The binding threshold of a well with an algebraic tail in five dimensions

(a) A particle in five dimensions has H = −∇² + V with V = gP and P = 1/(1 + r²) − 4/(1 + r²)³ (ħ²/2m = 1). Enclose the coupling g* > 0 above which it has a negative level with angular momentum ℓ = 1.
(b) As in (a), with ℓ = 2.

Bounds are rounded outwards (lower ones down, upper ones up). Gaps and percentages come from the rounded numbers as printed.

(a) Writing ψ = rYf(r), with Y a spherical harmonic, makes f a radial function in 7 dimensions, with ∇²f = f″ + 6f′/r and weight r⁶. Put y = 1/(1 + r²) ∈ (0, 1], so that y′ = −2ry², r² = 1/y − 1 and P = y − 4y³. For real W(r), integrating ‖f′ + Wf‖² by parts gives H = A†A + U, with A = d/dr + W and U = V + div W − W², where div W = W′ + 6W/r. As A†A ≥ 0, H ≥ inf U, and a number lies under U if the difference can be written with no negative term. If U ≥ 0 at some g, nothing binds there or at any smaller g.

At g = 16, W = 7ry has
  div W = 35y + 14y² and W² = 49y − 49y²
  U = 2y + 63y² − 64y³ = y(1 − y)(1 + 64y) + y ≥ 0
so g* ≥ 16.

At g = 32, W = r(26y/3 + 16y²/3) has
  div W = 130y/3 + 100y²/3 + 64y³/3 and W² = 676y/9 + 52y²/3 − 64y³ − 256y⁴/9
  U = 2y/9 + 16y² − 128y³/3 + 256y⁴/9 = (256/9)y²(y − 3/4)² + 2y/9 ≥ 0
so g* ≥ 32.

Take f = φ = y⁶. Averaging over the normalized φ², ⟨yⁿ⁺¹⟩/⟨yⁿ⟩ = (2n + 17)/(2(n + 12)), so ⟨y⟩ = 17/24, ⟨y²⟩ = 323/624 and ⟨y³⟩ = 323/832. Then
  kinetic = ⟨144y − 144y²⟩ = 102 − 969/13 = 357/13
  potential/g = ⟨y − 4y³⟩ = 17/24 − 323/208 = −527/624
so it binds once g > (357/13)/(527/624) = 1008/31, and g* ≤ 1008/31 < 32.52.

So 32.00 ≤ g* ≤ 32.52, a gap of 1.6% of g* itself. Numerically (uncertified) g* ≈ 32.400. On the same scale the lower bounds 16.00 and 32.00 miss it by 51% and 1.2%, and the upper by 0.37%.

(b) Writing ψ = r²Yf(r), with Y a spherical harmonic, makes f a radial function in 9 dimensions, with ∇²f = f″ + 8f′/r and weight r⁸. For real W(r), integrating ‖f′ + Wf‖² by parts gives H = A†A + U, with A = d/dr + W and U = V + div W − W², where div W = W′ + 8W/r.

At g = 28, W = 19ry/2 has
  div W = 133y/2 + 19y² and W² = 361y/4 − 361y²/4
  U = 17y/4 + 437y²/4 − 112y³ = y(1 − y)(11/4 + 112y) + 3y/2 ≥ 0
so g* ≥ 28.

At g = 54, W = r(11y + 8y²) has
  div W = 77y + 62y² + 32y³ and W² = 121y + 55y² − 112y³ − 64y⁴
  U = 10y + 7y² − 72y³ + 64y⁴ = y(y − 2/3)²(40/3 + 64y) + y(110/27 − 11y/3) ≥ 0
so g* ≥ 54.

Take f = φ = y⁹. Averaging over the normalized φ², ⟨yⁿ⁺¹⟩/⟨yⁿ⟩ = (2n + 27)/(2(n + 18)), so ⟨y⟩ = 3/4, ⟨y²⟩ = 87/152 and ⟨y³⟩ = 2697/6080. Then
  kinetic = ⟨324y − 324y²⟩ = 243 − 7047/38 = 2187/38
  potential/g = ⟨y − 4y³⟩ = 3/4 − 2697/1520 = −1557/1520
so it binds once g > (2187/38)/(1557/1520) = 9720/173, and g* ≤ 9720/173 < 56.19.

So 54.00 ≤ g* ≤ 56.19, a gap of 3.9% of g* itself. Numerically (uncertified) g* ≈ 55.951. On the same scale the lower bounds 28.00 and 54.00 miss it by 50% and 3.5%, and the upper by 0.43%.